Rotating before bounding: seven Pauli strings on five qubits

Each site has a spin ½ with Pauli matrices X, Y, Z, and a string is a product of these. Enclose the lowest eigenvalue E₀ of
  (a) H = 4Y₂ − 4X₄ − Z₁Z₂ + 2X₁X₃ + Z₁X₃ + Z₂Z₅ + Z₃Y₅
  (b) H = 2Y₂ − X₄ + 2Z₁Z₂ + X₁X₃ + 2Z₁X₃ − 2Z₂Z₅ + 2Z₃Y₅
  (c) H = 3Y₂ − 2X₄ + 2Z₁Z₂ − 3X₁X₃ + Z₁X₃ − Z₂Z₅ + 2Z₃Y₅

Bounds, including intermediate ones, are rounded outwards (lower ones down, upper ones up). Percentages come from the rounded numbers as printed.

(a) A sum Σ aP of mutually anticommuting strings squares to Σ a², so it is at least −√(Σ a²). Splitting the terms into such groups,
  4Y₂ + Z₂Z₅ ≥ −√(16 + 1) = −√17
  2X₁X₃ + Z₁X₃ + Z₃Y₅ ≥ −√(4 + 1 + 1) = −√6
  −Z₁Z₂ − 4X₄ ≥ −5 (term by term)
and E₀ ≥ −5 − √6 − √17 ≥ −11.5726.

A unitary U = exp(iθG/2) keeps the spectrum but changes this bound, so G and θ can be chosen to improve it. A string P that anticommutes with G becomes U†PU = cP + i·sPG, where c = cos θ and s = sin θ. G = Z₁X₂ with c = 0.96, s = 0.28 sends
  4Y₂ → 3.84Y₂ + 1.12Z₁Z₂, −Z₁Z₂ → −0.96Z₁Z₂ + 0.28Y₂, 2X₁X₃ → 1.92X₁X₃ + 0.56Y₁X₂X₃, Z₂Z₅ → 0.96Z₂Z₅ − 0.28Z₁Y₂Z₅
and gives H′ = 4.12Y₂ + 0.16Z₁Z₂ − 4X₄ + 1.92X₁X₃ + 0.56Y₁X₂X₃ + Z₁X₃ + 0.96Z₂Z₅ − 0.28Z₁Y₂Z₅ + Z₃Y₅.

Grouping again,
  0.16Z₁Z₂ − 0.28Z₁Y₂Z₅ ≥ −0.323
  4.12Y₂ + 0.56Y₁X₂X₃ + 0.96Z₂Z₅ ≥ −4.268
  1.92X₁X₃ + Z₁X₃ + Z₃Y₅ ≥ −2.385
  −4X₄ ≥ −4
so E₀ ≥ −10.976.

For an upper bound, use the original H and take these blocks side by side (unnormalized, with Z = 1 on ↑):
  i|↑↑↑⟩ + 4|↑↑↓⟩ + i|↑↓↑⟩ − 4|↑↓↓⟩ + 2|↓↑↓⟩ − 2|↓↓↓⟩ on sites 1, 3 and 5, with ⟨Z₁⟩ = 13/21, ⟨Z₅⟩ = −19/21, ⟨X₁X₃⟩ = −16/21, ⟨Z₁X₃⟩ = −11/21, ⟨Z₃Y₅⟩ = −8/21
  3|↑⟩ − 2i|↓⟩ on site 2, with ⟨Y₂⟩ = −12/13, ⟨Z₂⟩ = 5/13
  |↑⟩ + |↓⟩ on site 4, with ⟨X₄⟩ = 1
A term's mean is the product of its parts' means in the blocks. This gives ⟨H⟩ = 4·(−12/13) − 4 − (13/21)·(5/13) + 2·(−16/21) − 11/21 + (5/13)·(−19/21) − 8/21 = −2923/273 ≤ −10.7069.

Hence −10.976 ≤ E₀ ≤ −10.7069, a gap of 2.5% of the trial energy's depth below the spectrum's mean (at 0). Numerically (uncertified) E₀ ≈ −10.7588, so the lower bound has 81% of the slack.

(b) Grouping the terms,
  2Y₂ − 2Z₂Z₅ ≥ −√(4 + 4) = −2√2
  X₁X₃ + 2Z₁X₃ + 2Z₃Y₅ ≥ −√(1 + 4 + 4) = −3
  2Z₁Z₂ − X₄ ≥ −3 (term by term)
and E₀ ≥ −6 − 2√2 ≥ −8.8285.

G = Z₂Z₃X₅ with c = 0.6, s = −0.8 sends
  2Y₂ → 1.2Y₂ + 1.6X₂Z₃X₅, X₁X₃ → 0.6X₁X₃ − 0.8X₁Z₂Y₃X₅, 2Z₁X₃ → 1.2Z₁X₃ − 1.6Z₁Z₂Y₃X₅, −2Z₂Z₅ → −1.2Z₂Z₅ − 1.6Z₃Y₅, 2Z₃Y₅ → 1.2Z₃Y₅ − 1.6Z₂Z₅
and gives H′ = 1.2Y₂ + 1.6X₂Z₃X₅ − X₄ + 2Z₁Z₂ + 0.6X₁X₃ − 0.8X₁Z₂Y₃X₅ + 1.2Z₁X₃ − 1.6Z₁Z₂Y₃X₅ − 2.8Z₂Z₅ − 0.4Z₃Y₅.
G = Z₁Y₂Z₃X₅ with c = 0.6, s = −0.8 sends
  1.6X₂Z₃X₅ → 0.96X₂Z₃X₅ + 1.28Z₁Z₂, 2Z₁Z₂ → 1.2Z₁Z₂ − 1.6X₂Z₃X₅, −0.8X₁Z₂Y₃X₅ → −0.48X₁Z₂Y₃X₅ + 0.64Y₁X₂X₃, 1.2Z₁X₃ → 0.72Z₁X₃ − 0.96Y₂Y₃X₅, −0.4Z₃Y₅ → −0.24Z₃Y₅ + 0.32Z₁Y₂Z₅
and gives H″ = 1.2Y₂ − 0.64X₂Z₃X₅ + 2.48Z₁Z₂ − X₄ + 0.6X₁X₃ − 0.48X₁Z₂Y₃X₅ + 0.64Y₁X₂X₃ + 0.72Z₁X₃ − 0.96Y₂Y₃X₅ − 1.6Z₁Z₂Y₃X₅ − 2.8Z₂Z₅ − 0.24Z₃Y₅ + 0.32Z₁Y₂Z₅.

Grouping again,
  2.48Z₁Z₂ + 0.6X₁X₃ − 0.96Y₂Y₃X₅ + 0.32Z₁Y₂Z₅ ≥ −2.745
  1.2Y₂ + 0.64Y₁X₂X₃ − 0.48X₁Z₂Y₃X₅ − 1.6Z₁Z₂Y₃X₅ − 2.8Z₂Z₅ ≥ −3.533
  0.72Z₁X₃ − 0.64X₂Z₃X₅ − 0.24Z₃Y₅ ≥ −0.993
  −X₄ ≥ −1
so E₀ ≥ −8.271.

For an upper bound, use the original H and take these blocks side by side:
  |↑↑↑⟩ + |↑↓↑⟩ − 7|↓↑↑⟩ + 2i|↓↑↓⟩ − 7|↓↓↑⟩ − 2i|↓↓↓⟩ on sites 1, 3 and 5, with ⟨Z₁⟩ = −26/27, ⟨Z₅⟩ = 23/27, ⟨X₁X₃⟩ = −7/27, ⟨Z₁X₃⟩ = −22/27, ⟨Z₃Y₅⟩ = −14/27
  4|↑⟩ − i|↓⟩ on site 2, with ⟨Y₂⟩ = −8/17, ⟨Z₂⟩ = 15/17
  |↑⟩ + |↓⟩ on site 4, with ⟨X₄⟩ = 1
This gives ⟨H⟩ = 2·(−8/17) − 1 + 2·(−26/27)·(15/17) − 7/27 + 2·(−22/27) − 2·(15/17)·(23/27) + 2·(−14/27) = −3704/459 ≤ −8.0697.

Hence −8.271 ≤ E₀ ≤ −8.0697, a gap of 2.5% of the trial energy's depth below the spectrum's mean (at 0). Numerically E₀ ≈ −8.1071, so the lower bound has 81% of the slack.

(c) Grouping the terms,
  2Z₁Z₂ + 3Y₂ ≥ −√(4 + 9) = −√13
  −3X₁X₃ + Z₁X₃ + 2Z₃Y₅ ≥ −√(9 + 1 + 4) = −√14
  −2X₄ − Z₂Z₅ ≥ −3 (term by term)
and E₀ ≥ −3 − √13 − √14 ≥ −10.3473.

G = Y₁Z₂X₃ with c = 0.6, s = 0.8 sends
  3Y₂ → 1.8Y₂ − 2.4Y₁X₂X₃, 2Z₁Z₂ → 1.2Z₁Z₂ + 1.6X₁X₃, −3X₁X₃ → −1.8X₁X₃ + 2.4Z₁Z₂, Z₁X₃ → 0.6Z₁X₃ + 0.8X₁Z₂, 2Z₃Y₅ → 1.2Z₃Y₅ − 1.6Y₁Z₂Y₃Y₅
and gives H′ = 1.8Y₂ − 2.4Y₁X₂X₃ − 2X₄ + 3.6Z₁Z₂ − 0.2X₁X₃ + 0.6Z₁X₃ + 0.8X₁Z₂ − Z₂Z₅ + 1.2Z₃Y₅ − 1.6Y₁Z₂Y₃Y₅.
G = Y₁Y₂X₃Z₅ with c = 0.96, s = 0.28 sends
  −2.4Y₁X₂X₃ → −2.304Y₁X₂X₃ + 0.672Z₂Z₅, −0.2X₁X₃ → −0.192X₁X₃ + 0.056Z₁Y₂Z₅, 0.6Z₁X₃ → 0.576Z₁X₃ + 0.168X₁Y₂Z₅, −Z₂Z₅ → −0.96Z₂Z₅ − 0.28Y₁X₂X₃, −1.6Y₁Z₂Y₃Y₅ → −1.536Y₁Z₂Y₃Y₅ − 0.448X₂Z₃X₅
and gives H″ = 1.8Y₂ − 2.584Y₁X₂X₃ − 0.288Z₂Z₅ − 2X₄ + 3.6Z₁Z₂ − 0.192X₁X₃ + 0.056Z₁Y₂Z₅ + 0.576Z₁X₃ + 0.168X₁Y₂Z₅ + 0.8X₁Z₂ + 1.2Z₃Y₅ − 1.536Y₁Z₂Y₃Y₅ − 0.448X₂Z₃X₅.

Grouping again,
  0.8X₁Z₂ + 3.6Z₁Z₂ + 1.8Y₂ − 0.448X₂Z₃X₅ − 1.536Y₁Z₂Y₃Y₅ ≥ −4.405
  −0.192X₁X₃ + 0.576Z₁X₃ − 2.584Y₁X₂X₃ + 1.2Z₃Y₅ ≥ −2.914
  −2X₄ ≥ −2
  −0.288Z₂Z₅ + 0.168X₁Y₂Z₅ + 0.056Z₁Y₂Z₅ ≥ −0.339
so E₀ ≥ −9.658.

For an upper bound, use the original H and take these blocks side by side:
  i|↑↑⟩ + 2|↑↓⟩ − i|↓↑⟩ − |↓↓⟩ on sites 1 and 2, with ⟨X₁⟩ = ⟨Y₂⟩ = −6/7, ⟨Z₁⟩ = 3/7, ⟨Z₂⟩ = ⟨Z₁Z₂⟩ = −3/7
  i|↑↑⟩ + 4|↑↓⟩ + i|↓↑⟩ − 4|↓↓⟩ on sites 3 and 5, with ⟨X₃⟩ = ⟨Z₅⟩ = −15/17, ⟨Z₃Y₅⟩ = −8/17
  |↑⟩ + |↓⟩ on site 4, with ⟨X₄⟩ = 1
This gives ⟨H⟩ = 3·(−6/7) − 2 + 2·(−3/7) − 3·(−6/7)·(−15/17) + (3/7)·(−15/17) − (−3/7)·(−15/17) + 2·(−8/17) = −1118/119 ≤ −9.3949.

Hence −9.658 ≤ E₀ ≤ −9.3949, a gap of 2.8% of the trial energy's depth below the spectrum's mean (at 0). Numerically E₀ ≈ −9.4535, so the lower bound has 78% of the slack.